A sum of squares for two coupled anharmonic coordinates

(a) A particle in two dimensions has H = −∇² + V with V = x⁴/2 + 4xy + 2y² (ħ²/2m = 1). E₀ is its lowest energy. Enclose E₀ between a sum of squares and a Gaussian.
(b) As in (a), with V = x⁴/2 + 4xy + 9y².

Bounds are rounded outwards (lower ones down, upper ones up). Gaps and percentages come from the rounded numbers as printed.

(a) For any real vector field W, H = ΣAᵢ†Aᵢ + U with Aᵢ = ∂ᵢ + Wᵢ and U = V + div W − |W|². So E₀ ≥ min U.

W = (x + y, x + y) has div W = 2 and |W|² = 2x² + 4xy + 2y², so
  U = x⁴/2 − 2x² + 2
    = (1/2)(x² − 2)²
and E₀ ≥ 0.

Upper bound. Let ψ² be Gaussian with covariance C = [[α, κ], [κ, β]] and mean 0, so that its kinetic energy is tr C⁻¹/4. Here ⟨V⟩ = 3α²/2 + 4κ + 2β. With α = 2/3, β = 2/3 and κ = −1/3, E₀ ≤ (1/2 + 1/2) + (2/3 − 4/3 + 4/3) = 5/3 < 1.67.

So 0.00 ≤ E₀ ≤ 1.67, a gap of 51% of the zero-point energy (3.27). Numerically (uncertified) E₀ ≈ 1.266. On the same scale the lower bound misses it by 39%, and the upper by 12%.

(b) W = (x, y) has div W = 2 and |W|² = x² + y², so
  U = x⁴/2 − x² + 4xy + 8y² + 2
    = (1/2)(x² − 3/2)² + (1/2)(x + 4y)² + 7/8
and E₀ ≥ 7/8 = 0.875.

W = (x/2, 2y) has div W = 5/2 and |W|² = x²/4 + 4y², so
  U = x⁴/2 − x²/4 + 4xy + 5y² + 5/2
    = (1/2)(x² − 21/20)² + (4/5)(x + 5y/2)² + 1559/800
and E₀ ≥ 1559/800 > 1.948.

W = (11x/15 + 8y/15, 8x/15 + 44y/15) has div W = 11/3 and |W|² = 37x²/45 + 176xy/45 + 80y²/9, so
  U = x⁴/2 − 37x²/45 + 4xy/45 + y²/9 + 11/3
    = (1/2)(x² − 61/72)² + (1/40)(x + 16y/9)² + 13y²/405 + 34295/10368
and E₀ ≥ 34295/10368 > 3.307.

Upper bound. Here ⟨V⟩ = 3α²/2 + 4κ + 9β. With α = 1/2, β = 1/6 and κ = −1/12, E₀ ≤ (6/11 + 18/11) + (3/8 − 1/3 + 3/2) = 983/264 < 3.724.

So 3.307 ≤ E₀ ≤ 3.724, a gap of 11% of the zero-point energy (3.78). Numerically (uncertified) E₀ ≈ 3.6793. On the same scale the lower bounds 0.875, 1.948 and 3.307 miss it by 74%, 46% and 9.8%, and the upper by 1.2%.